Boundary terms in a cluster bound for the spinless t–V model on the zigzag ladder at n = 1/2

Spinless fermions move on an infinite one-dimensional lattice. The bonds are of two types:
  α (first neighbours): j–(j+1), with t = 1, V = 3
  β (second neighbours): j–(j+2), with t = 0.3, V = 0.9
Each site has four bonds.

  H = Σ_bonds [−t T_ij + V q_i q_j],

with T_ij = c†_i c_j + h.c. and q_i = n_i − ½. There are n = 1/2 fermions per site, and e is the ground-state energy per site.

Take 9 consecutive sites, numbered 1 to 9. Which equalities between the means of equivalent operators raise its lower bound on e most, starting from equal weights?

Bounds are rounded outwards (lower ones down, upper ones up). Gaps and percentages come from the printed numbers.

Averaging a ground state over the lattice's symmetries keeps its energy and gives equivalent terms equal means. So if a cluster operator h has the same total coefficient, for each type of term, as one cell of H − μ Σ q_i, then e = ⟨h⟩, which is at least the lowest level λ of h over all sectors of particle number. Each bound has its own best μ, and a cluster's means refer to a mixture of the lowest states of h with the right density. The cluster has the bonds α 12 23 34 45 56 67 78 89, β 13 24 35 46 57 68 79. Equal weights give
  h = −0.125(T_12 + T_23 + T_34 + T_45 + T_56 + T_67 + T_78 + T_89) − (3/70)(T_13 + T_24 + T_35 + T_46 + T_57 + T_68 + T_79) + 0.375(q_1 q_2 + q_2 q_3 + q_3 q_4 + q_4 q_5 + q_5 q_6 + q_6 q_7 + q_7 q_8 + q_8 q_9) + (9/70)(q_1 q_3 + q_2 q_4 + q_3 q_5 + q_4 q_6 + q_5 q_7 + q_6 q_8 + q_7 q_9) − μ[(1/9)(q_1 + q_2 + q_3 + q_4 + q_5 + q_6 + q_7 + q_8 + q_9)],
and e ≥ −1.0426 at μ ≈ 0.49. The largest sector has 126 states. Some of the means that should agree are (uncertified)
  T_12 0.855, T_23 0.426, T_34 0.695, T_45 0.570;
  q_1 q_2 −0.208, q_2 q_3 −0.089, q_3 q_4 −0.158, q_4 q_5 −0.125;
  T_13 0.003, T_24 0.028, T_35 0.008, T_46 0.023;
  q_1 q_3 0.048, q_2 q_4 0.025, q_3 q_5 0.044, q_4 q_6 0.026;
  q_1 0.055, q_2 −0.049, q_3 0.013, q_4 −0.019, q_5 −0.0004.

Upper bounds come from trial states. Uncorrelated sites, filled at random, have energy 0. A Hartree–Fock state in a doubled cell (densities that differ by up to 0.42 on equivalent sites) gives e ≤ −0.9605. Matrix-product states of bond dimension 16 and 40 give e ≤ −0.9836 and −0.9837. A gap is the distance from a lower bound to −0.9837, relative to the energy 0.9837 gained over the uncorrelated sites.

If operators F and G are equivalent in the lattice, a multiple of F − G may be added to h, and the best one forces ⟨F⟩ = ⟨G⟩. Below, operators are averaged over the permutations generated by (1 9)(2 8)(3 7)(4 6). For the five types of operator whose means disagree most, among simple ones on up to three orbitals, imposing just the most violated relation gives
  T_12 − T_23, with mean 0.429: e ≥ −1.0207;
  T_25 − T_14, with mean 0.123: e ≥ −1.0396;
  q_2 q_3 − q_1 q_2, with mean 0.119: e ≥ −1.0180;
  q_1 − q_2, with mean 0.104: e ≥ −1.0409;
  q_1 T_56 − q_2 T_67, with mean 0.065: e ≥ −1.0411.
Each step below makes such trials and keeps the best, reoptimizing all coefficients.
step | F | G | ⟨F⟩, ⟨G⟩ before | both after | lower bound | its rise as a share of the starting gap
1 | q_2 q_3 | q_1 q_2 | −0.089, −0.208 | −0.150 | −1.0180 | 42%
2 | T_25 | T_14 | −0.146, −0.313 | −0.214 | −1.0126 | 9.2%
3 | T_16 | T_27 | 0.205, 0.088 | 0.128 | −1.0099 | 4.6%
4 | q_1 T_67 | q_2 T_78 | 0.033, −0.047 | 0.004 | −1.0078 | 3.6%
5 | q_1 | q_3 | 0.023, −0.025 | 0.015 | −1.0068 | 1.7%
6 | T_12 | T_23 | 0.646, 0.603 | 0.624 | −1.0058 | 1.7%
7 | q_3 T_56 | q_4 T_12 | 0.015, −0.019 | −0.001 | −1.0054 | 0.7%
8 | q_2 q_5 | q_1 q_4 | −0.034, −0.060 | −0.042 | −1.0035 | 3.2%
9 | T_13 | T_24 | 0.027, −0.015 | 0.005 | −1.0033 | 0.3%
10 | q_1 T_23 | q_4 T_23 | 0.007, −0.009 | 0.002 | −1.0030 | 0.5%
11 | q_4 T_39 | q_2 T_17 | −0.038, −0.051 | −0.046 | −1.0024 | 1.0%
12 | T_46 | T_35 | 0.017, −0.004 | 0.002 | −1.0023 | 0.2%

At step 8 the largest mismatch, 0.034 between T_13 and T_24, would have gained 0.0002, against 0.0019 for the one kept. Steps 2, 3, 4, 7, 8, 10 and 11 bring in operators that h did not contain. Rounded to three decimals, the final certificate, at μ = 0.569, adds to h
  0.358(q_2 q_3 − q_1 q_2) + 0.057(T_25 − T_14) + 0.084(T_16 − T_27) − 0.004(q_1 T_67 − q_2 T_78) + 0.076(q_1 − q_3) + 0.054(T_12 − T_23) + 0.021(q_3 T_56 − q_4 T_12) + 0.127(q_2 q_5 − q_1 q_4) + 0.039(T_13 − T_24) + 0.039(q_1 T_23 − q_4 T_23) + 0.087(q_4 T_39 − q_2 T_17) + 0.008(T_46 − T_35).
With 0, 1, 2, … fermions the lowest levels are about 1.26, 0.32, −0.48, −0.953, −1.002, −1.002, −0.973, −0.58, 0.01, 0.69. The proved minimum gives e ≥ −1.0024. A separate certificate, not shown, has less rounded coefficients, and its own minimum over all particle numbers gives −1.0023.

Optimizing the weights of H's terms imposes 16 relations and gives −1.0013. Whole families add to that:
family | more relations | lower bound | share of that gap closed
+ q_k q_i q_j | 28 | −1.0011 | 1.1%
+ the families on up to two orbitals together | 12 | −1.0012 | 0.6%
+ the families on up to three orbitals together | 124 | −1.0009 | 2.3%
The single family's largest mismatch at the optimized weights is q_2 q_4 q_5 0.001 against q_1 q_2 q_4 −0.0005.
The families T_ij and q_i q_j, with twelve relations in all, gain next to nothing alone and have no row. The last row includes 84 relations from families that were not tried alone. The last row took 2 s from a warm start, and the twelve chosen relations reach 97% of its gain over their starting point.

The gap 0.0172 of the best bound splits among the terms of H by the difference of their uncertified means:
term | coefficient per site | mean in the bound | in the best trial state | part of the gap
T_ij on α bonds | −1 | 0.6182 | 0.6052 | 0.0130
q_i q_j on α bonds | 3 | −0.1403 | −0.1384 | 0.0057
T_ij on β bonds | −0.3 | 0.0013 | 0.0021 | −0.0002
q_i q_j on β bonds | 0.9 | 0.0428 | 0.0414 | −0.0013

Result: −1.0009 ≤ e ≤ −0.9837, a gap of 1.7%. The lower bound comes from adding the families on up to three orbitals together, by a separate certificate that is not shown. The best mean-field energy found, −0.9605, is too high by 0.0232 to 0.0404.